TM gap above band 4 of a hexagonal photonic crystal of round rods, with plane group p3m1

Light in the plane of an infinite crystal obeys −∇²E = (2πν)² εE, for the field perpendicular to the plane, where ν is 1 over the vacuum wavelength. The cell is spanned by two unit vectors 120° apart. With centres in fractional coordinates, ε = 9 in discs of radius 0.07 centred at (0.15, 0.3), (0.15, 0.85) and (0.7, 0.85); and ε = 2 elsewhere. Bound max ν₄(k) and min ν₅(k) over the Brillouin zone.

Bounds, including that on |k|, are rounded outwards (lower ones down, upper ones up). So are the percentages that bound gap/midgap, which come from the printed bounds on ν.

Wave vectors are listed in the reciprocal basis, so exp(2πi G·r) is periodic for integers G = (h, j), and |G|² = (4/3)[h² + hj + j²]. The discs fill f = 3×π×0.07²/(√3/2) ≈ 0.05333 of the cell. So ε has mean 2.373 and Fourier coefficients 7 × f F S, where F = 2J₁(x)/x at x = 2π|G| × radius, and S is the mean of exp(−2πi G·r) over the centres. These are the first few, with each entry calculated from unrounded values:

G | G² | x | F | S | coefficient
(1, 0) | 4/3 | 0.51 | 0.968 | 0.289 − 0.222i | 0.104 − 0.080i
(1, 1) | 4 | 0.88 | 0.906 | −0.301 | −0.102
(2, 0) | 16/3 | 1.02 | 0.876 | −0.476 − 0.830i | −0.156 − 0.272i
(2, 1) | 28/3 | 1.34 | 0.791 | −0.074 − 0.407i | −0.022 − 0.120i
(3, 0) | 12 | 1.52 | 0.737 | −0.364 − 0.402i | −0.100 − 0.111i
(2, 2) | 16 | 1.76 | 0.660 | 0.873 | 0.215
(3, 1) | 52/3 | 1.83 | 0.636 | 0.214 + 0.119i | 0.051 + 0.028i

Write [g] for a function's matrix in the kept plane waves. Ritz's method, with [ε], gives upper bounds. By Cauchy–Schwarz, multiplication by a positive g is at least the operator that is [1/g]⁻¹ on those waves and 0 on the rest. Apply that to g = c − ε, with a constant c > 9. The omitted waves then decouple and see ε = c. So replacing [ε] by c − [1/g]⁻¹ gives lower bounds, so long as each omitted wave has |k + G|² ≥ cν².

Symmetry and time reversal leave 1/12 of the zone, a triangle with corners Γ = (0, 0), M = (1/2, 0) and K = (1/3, 1/3). There |k| ≤ 0.667, so c = (least omitted |G| − 0.667)²/0.98², rounded down, serves up to ν = 0.98. Where a coarse search puts the edges:

waves | next G² | c | ν₄ at Γ | ν₅ at Γ | time
13 | 16/3 | 2.8 | ≤ 0.769, no lower bound | ≤ 0.808, no lower bound | 4 ms
43 | 52/3 | 12.7 | [0.731, 0.756] | [0.791, 0.807] | 13 ms
121 | 48 | 40.8 | [0.7505, 0.7528] | [0.8044, 0.8058] | 66 ms
349 | 388/3 | 119 | [0.75201, 0.75246] | [0.80531, 0.80549] | 0.8 s

With 349 waves, the symmetry points and corners have:

k | vacuum ν² | ν₄ | ν₅
Γ | 0, 4/3 (×6) | [0.752, 0.753] | [0.805, 0.806]
M | 1/3 (×2), 1 (×2), 7/3 (×4) | [0.657, 0.658] | [0.915, 0.916]
K | 4/9 (×3), 16/9 (×3) | [0.740, 0.742] | [0.916, 0.917]

The quadratic form is convex in k. So on a triangle, the top Ritz value in the centre's four lowest states is greatest at a corner, and bounds ν₄ from above. Five triangles give ν₄ ≤ 0.7729:

corners | its ν there
Γ, (1/8, 0), (1/12, 1/12) | 0.7681, 0.7250, 0.7227
(1/12, 1/12), (1/4, 0), (1/6, 1/6) | 0.7231, 0.6963, 0.7184
(1/8, 0), (1/4, 0), (1/12, 1/12) | 0.7222, 0.6888, 0.7280
(1/6, 1/6), M, K | 0.7256, 0.6809, 0.7729
(1/4, 0), M, (1/6, 1/6) | 0.6875, 0.6617, 0.7371

For ν₅, take the lower-bound form, replace it by its tangent in k at the centre, and add a large penalty, of rank four, on its own four lowest states there. The least eigenvalue is then at most ν₅², and concave in k, so it's least at a corner. Five triangles give ν₅ ≥ 0.7838:

corners | its ν there
Γ, (1/8, 0), (1/12, 1/12) | 0.7838, 0.8077, 0.8042
(1/12, 1/12), (1/4, 0), (1/6, 1/6) | 0.8011, 0.8401, 0.8257
(1/8, 0), (1/4, 0), (1/12, 1/12) | 0.8099, 0.8463, 0.7976
(1/6, 1/6), M, K | 0.8130, 0.8874, 0.8874
(1/4, 0), M, (1/6, 1/6) | 0.8486, 0.9036, 0.8057

Now bisect the worst cell repeatedly, each half keeping its parent's bound if that is better.

triangles | max ν₄ ≤ | min ν₅ ≥ | gap/midgap ≥ | time
1 + 1 | 0.7865 | 0.7040 | not proved | 0.3 s
5 + 5 | 0.7729 | 0.7838 | 1.4% | 2.2 s
20 + 20 | 0.7526 | 0.7993 | 6.0% | 8.0 s
80 + 80 | 0.7525 | 0.7996 | 6.0% | 27 s

So 0.7525 < ν < 0.7996 has no TM mode. Conversely ν₄ ≥ 0.75201 at Γ and ν₅ ≤ 0.7999 at about (0.031, 0.023), which encloses both edges and limits the ratio to 6.2%. Before rounding, the cutoff's uncertainty in those two levels makes up nearly all of the enclosures' combined width. Those two Ritz states hold 22% and 5.8% of their electric energy where ε = 9.

TE modes fill this gap: band 4 runs from below 0.69 at M to above 0.889 at K.

With 151 waves and other sizes:

radius | max ν₄ | min ν₅
0.055 | [0.788, 0.796] | [0.807, 0.810]
0.065 | [0.757, 0.760] | [0.802, 0.804]
0.075 | [0.742, 0.746] | [0.793, 0.797]
0.085 | [0.729, 0.732] | [0.782, 0.786]

Raising ε anywhere lowers every frequency, so 0.76 < ν < 0.793 stays free of TM modes even if each radius errs independently by up to 0.005.